A relativistic kinetic energy with a quadratic-plus-quartic potential on the line

(a) A particle on the line has H = √(p² + M²) + V with M = 0 and V = x⁴ + x²/2 (ħ = c = 1). Enclose its lowest energy E₀ among odd states.
(b) As in (a), with M = 1/2.
(c) As in (a), with M = 2.

Bounds are rounded outwards (lower ones down, upper ones up), and Kato's constant is rounded down. Gaps and percentages come from the rounded numbers as printed.

(a) Writing ψ = xf(|x|) makes f a radial function in 3 dimensions, on which |p| acts as it does there. As e^(−t|p|) preserves positivity, Barta's |p| ≥ (|p|φ)/φ holds for φ > 0. On the Poisson kernel b(b² + x²)^(−2), and on its integral over b, |p| acts as −∂/∂b. Take x > 0, since all terms are even.

Kato's inequality has the constant 2/π > 5/8 here, so |p| ≥ (5/8)/x. With U = V + (5/8)/x,
  x(U − 5/4) = x⁵ + x³/2 − 5x/4 + 5/8 = x(x − 1/2)²(x² + x + 5/4) + (x − 25/32)² + 15/1024 ≥ 0
so E₀ ≥ 5/4 = 1.25.

φ = (4/9 + x²)^(−1) gives |p| ≥ (4/3)/(4/9 + x²). With U = V + (4/3)/(4/9 + x²),
  (9x² + 4)(U − 61/32) = 9x⁶ + 17x⁴/2 − 485x²/32 + 35/8 = (x² − 1/2)²(9x² + 35/2) + 3x²/32 ≥ 0
so E₀ ≥ 61/32 > 1.906.

φ = (1 + x²)^(−2) gives |p| ≥ (3 − x²)/(1 + x²). With U = V + (3 − x²)/(1 + x²),
  (x² + 1)(U − 43/20) = x⁶ + 3x⁴/2 − 53x²/20 + 17/20 = (x² − 1/2)²(x² + 9/10) + (8/5)(x² − 5/8)² ≥ 0
so E₀ ≥ 43/20 = 2.15.

Upper bound. The state f = e^(−a²x²/2) has ⟨H⟩ = 2a/√π + 15/(4a⁴) + 3/(4a²). That is least near a = 1.77, and a = 5/3 gives E₀ ≤ 10/(3√π) + 243/500 + 27/100 < 2.637.

So 2.150 ≤ E₀ ≤ 2.637, a gap of 19% of the height above M + min V (2.62). Numerically (uncertified) E₀ ≈ 2.6153. On the same scale the lower bounds 1.250, 1.906 and 2.150 miss it by 52%, 27% and 18%, and the upper by 0.83%.

(b) By Cauchy–Schwarz, √(p² + M²) ≥ k|p| + M√(1 − k²) for 0 ≤ k ≤ 1.

Kato's inequality has the constant 2/π > 5/8 here, so |p| ≥ (5/8)/x. With k = 12/13 and U = V + (12/13)((5/8)/x),
  x(U − 7/6) = x⁵ + x³/2 − 7x/6 + 15/26 = x(x − 1/2)²(x² + x + 5/4) + (x − 3/4)² + x/48 + 3/208 ≥ 0
so E₀ ≥ 7/6 + 5/26 = 53/39 > 1.35.

φ = (1/4 + x²)^(−1) gives |p| ≥ 1/(1/4 + x²). With k = 24/25 and U = V + (24/25)(1/(1/4 + x²)),
  (4x² + 1)(U − 71/40) = 4x⁶ + 3x⁴ − 33x²/5 + 413/200 = (x² − 1/2)²(4x² + 1) + 6(x² − 11/20)² ≥ 0
so E₀ ≥ 71/40 + 7/50 = 383/200 > 1.91.

φ = (1 + x²)^(−2) gives |p| ≥ (3 − x²)/(1 + x²). With k = 24/25 and U = V + (24/25)((3 − x²)/(1 + x²)),
  (x² + 1)(U − 209/100) = x⁶ + 3x⁴/2 − 51x²/20 + 79/100 = (x² − 1/2)²(x² + 1) + (3/2)(x² − 3/5)² ≥ 0
so E₀ ≥ 209/100 + 7/50 = 223/100 = 2.23.

Upper bound. The state f = e^(−a²x²/2) has ⟨H⟩ ≤ √(3a²/2 + 1/4) + 15/(4a⁴) + 3/(4a²), by concavity of the root. That is least near a = 1.75, and a = 5/3 gives E₀ ≤ √159/6 + 243/500 + 27/100 = 189/250 + √159/6 < 2.86.

So 2.23 ≤ E₀ ≤ 2.86, a gap of 29% of the height above M + min V (2.19). Numerically (uncertified) E₀ ≈ 2.690. On the same scale the lower bounds 1.35, 1.91 and 2.23 miss it by 61%, 36% and 21%, and the upper by 7.8%.

(c) Kato's inequality has the constant 2/π > 5/8 here, so |p| ≥ (5/8)/x. With k = 3/5 and U = V + (3/5)((5/8)/x),
  x(U − 7/8) = x⁵ + x³/2 − 7x/8 + 3/8 = x(x − 1/2)²(x² + x + 5/4) + (x − 19/32)² + 23/1024 ≥ 0
so E₀ ≥ 7/8 + 8/5 = 99/40 > 2.47.

φ = (1/4 + x²)^(−1) gives |p| ≥ 1/(1/4 + x²). With k = 3/5 and U = V + (3/5)(1/(1/4 + x²)),
  (4x² + 1)(U − 61/48) = 4x⁶ + 3x⁴ − 55x²/12 + 271/240 = (x² − 5/12)²(4x² + 19/3) + 4/135 ≥ 0
so E₀ ≥ 61/48 + 8/5 = 689/240 > 2.87.

φ = (1 + x²)^(−2) gives |p| ≥ (3 − x²)/(1 + x²). With k = 3/5 and U = V + (3/5)((3 − x²)/(1 + x²)),
  (x² + 1)(U − 73/50) = x⁶ + 3x⁴/2 − 39x²/25 + 17/50 = (x² − 2/5)²(x² + 53/25) + (9/50)(x² − 1/15)² ≥ 0
so E₀ ≥ 73/50 + 8/5 = 153/50 = 3.06.

Upper bound. The state f = e^(−a²x²/2) has ⟨H⟩ ≤ √(3a²/2 + 4) + 15/(4a⁴) + 3/(4a²), by concavity of the root. That is least near a = 1.85, and a = 7/4 gives E₀ ≤ 5√22/8 + 960/2401 + 12/49 < 3.58.

So 3.06 ≤ E₀ ≤ 3.58, a gap of 35% of the height above M + min V (1.49). Numerically (uncertified) E₀ ≈ 3.488. On the same scale the lower bounds 2.47, 2.87 and 3.06 miss it by 68%, 41% and 29%, and the upper by 6.2%.